Lower bounds from smaller clusters, for d K⁺ p̄ μ⁻

Four point charges move in continuous three-dimensional space, with H = Σ pᵢ²/2mᵢ + Σᵢ<ⱼ qᵢqⱼ/rᵢⱼ and ħ = 1. Particles 1 to 4 are d, p̄, K⁺, μ⁻, with charges +1, −1, +1, −1 and masses 17.75, 8.88, 4.672, 1 in muon masses, so that energies are in muonic hartree. Only Coulomb forces act, and nothing decays. E is the bottom of the spectrum, at zero total momentum. Labels such as 12 name groups of particles. Bound E by splitting H.

Bounds are rounded outwards (lower ones down, upper ones up), with the hydrogen molecules' inverse masses and each ν in the sums over pairs rounded down. Gaps, and percentages of them, come from the printed numbers.

If H is split into pieces, E is at least the sum of their ground energies. An attraction −g/r with kinetic energy νk²/2, where the momentum k is conjugate to the separation, has the ground energy −g²/(2ν). An isolated pair has ν = 1/mᵢ + 1/mⱼ:
attracting pairs | g | ν | energy alone
12 | 1 | 1/17.75 + 1/8.88 | −2.959
14 | 1 | 1/17.75 + 1 | −0.4733
23 | 1 | 1/8.88 + 1/4.672 | −1.531
34 | 1 | 1/4.672 + 1 | −0.4118

Drop the repulsions (13, 24) and divide each particle's kinetic energy equally among its attractions. Rounded down, the pairs get ν₁₂ = 0.08447; ν₁₄ = 0.5281; ν₂₃ = 0.1633; ν₃₄ = 0.6070, so E ≥ −½[1/0.08447 + 1/0.5281 + 1/0.1633 + 1/0.6070] ≥ −10.752. Better, particle 1 gives all to 12; 2 gives all to 12; 3 gives all to 23; 4 gives 0.5 to 14 and 0.5 to 34. Then ν₁₂ = 0.1689; ν₁₄ = ν₃₄ = 0.5; ν₂₃ = 0.2140, and E ≥ −½[1/0.1689 + 2 × 1/0.5 + 1/0.2140] ≥ −7.297.

At zero total momentum p₁ can be eliminated, and any combination Σcₙpₙ with cⱼ − cᵢ = 1 (and c₁ = 0) is conjugate to the separation of i and j. A semidefinite program picks
k₁₂ = p₂ + 0.552p₃ + 0.353p₄, ν₁₂ = 0.162
k₁₄ = 0.027p₂ + 0.08p₃ + p₄, ν₁₄ = 0.582
k₂₃ = −0.149p₂ + 0.851p₃ + 0.228p₄, ν₂₃ = 0.281
k₃₄ = −0.014p₂ − 0.149p₃ + 0.851p₄, ν₃₄ = 0.605
To three decimals, Σνk² is 0.169p₂² + 0.27p₃² + 1.055p₄² + 0.113p₂·p₃ + 0.112p₂·p₄ + 0.112p₃·p₄, and twice the kinetic energy is 0.169p₂² + 0.27p₃² + 1.056p₄² + 0.113p₂·p₃ + 0.113p₂·p₄ + 0.113p₃·p₄. Unrounded, the latter minus the former is positive semidefinite. So E ≥ −½[1/0.162 + 1/0.582 + 1/0.281 + 1/0.605] ≥ −6.552.

A triple can also keep part of a repulsion. Each takes a positive part of the kinetic form, which fixes its three ν (rounded here, with their shares of the isolated values; the rest of each is spent in triples that lack that pair). Its energy is at least inf (hφ)/φ for its Hamiltonian h and any φ > 0 (Barta). Here log φ is a polynomial of 255 terms in compactified distances, and Bernstein expansions verify the infimum. With optimized shares:
124: potential −0.41/r₁₂ − 0.87/r₁₄ + 0.84/r₂₄, with ν₁₂ = 0.06936 (41%), ν₁₄ = 0.31141 (29%), ν₂₄ = 0.15615 (14%). Its pair 14 alone would have −1.215, and the triple is above −1.2237.
123: potential −0.59/r₁₂ − 0.89/r₂₃ + 0.89/r₁₃, with ν₁₂ = 0.09946 (59%), ν₂₃ = 0.22633 (69%), ν₁₃ = 0.07256 (27%). Its pair 12 alone would have −1.750, and the triple is above −1.7657.
234: potential −0.11/r₂₃ − 0.45/r₃₄ + 0.16/r₂₄, with ν₂₃ = 0.07501 (23%), ν₃₄ = 0.48373 (40%), ν₂₄ = 0.22453 (20%). Its pair 34 alone would have −0.2093, and the triple is above −0.2105.
134: potential −0.13/r₁₄ − 0.55/r₃₄ + 0.11/r₁₃, with ν₁₄ = 0.4742 (45%), ν₃₄ = 0.6417 (53%), ν₁₃ = 0.0140 (5.2%). Its pair 34 alone would have −0.2357, and the triple is above −0.2466.
So E ≥ −1.2237 − 1.7657 − 0.2105 − 0.2466 ≥ −3.447.

Alternatively, keep all six forces. At each distance R of its nuclei, a hydrogen molecule's electrons lie above the clamped curve W(R), which includes 1/R and is bounded below separately. Let −ε(s) be the resulting lower bound on the nuclear motion sk²/2 + W, so that ε(0) = 1.1746. Let 2 and 4 play the molecule's electrons, with an inverse mass of at least a = 0.1126, and keep only the relative motion of 1 and 3, whose inverse masses, rounded down, add up to ν = 0.27033. Scaling gives s = ν/a ≥ 2.4, and E ≥ −ε/a = −1.0118/0.1126 ≥ −8.986. Better, give a share θ of the whole potential to this molecule, with a = 0.1126, and the rest to a second, of opposite charges, in which 1 and 3 play the electrons, with inverse mass b = 0.05633. What is left lets the nuclei vibrate with s = (0.27033 − 2b)/a ≥ 1.4 and (1.1126 − 2a)/b ≥ 15. So E ≥ −1.0118θ²/a − 1.0118(1 − θ)²/b, whose maximum, near θ = 0.667, is at least −5.990. The value ε = 1.0118 isn't set by the well, but is all that is proved about W beyond R = 170.

From above, the separately calculated fragments 12 + 34 give E ≤ −3.371, which 200 correlated Gaussians don't improve. Relative to that energy:
pieces | E ≥ | gap | seconds
pairs, equal shares | −10.752 | 219% | –
pairs, tuned shares | −7.297 | 116% | –
pairs, mixed momenta | −6.552 | 94% | 0.03
triples | −3.447 | 2.3% | 83
one hydrogen molecule | −8.986 | 167% | –
two hydrogen molecules | −5.990 | 78% | –
Thus −3.447 ≤ E ≤ −3.371, from the row for triples. Triples close 98% of the gap that pairs leave.

The rest is uncertified. The triples' own trial energies add up to −3.418, so up to about 38% of their gap comes from bounding them, and the rest from the splitting. With the repulsions dropped, the best triples would give about −6.43. The last column is the loss, relative to |E|, of the best splitting without that triple and its copies.
triple | loss without it
124 | 14%
123 | 44%
234 | 1.4%
134 | 1.2%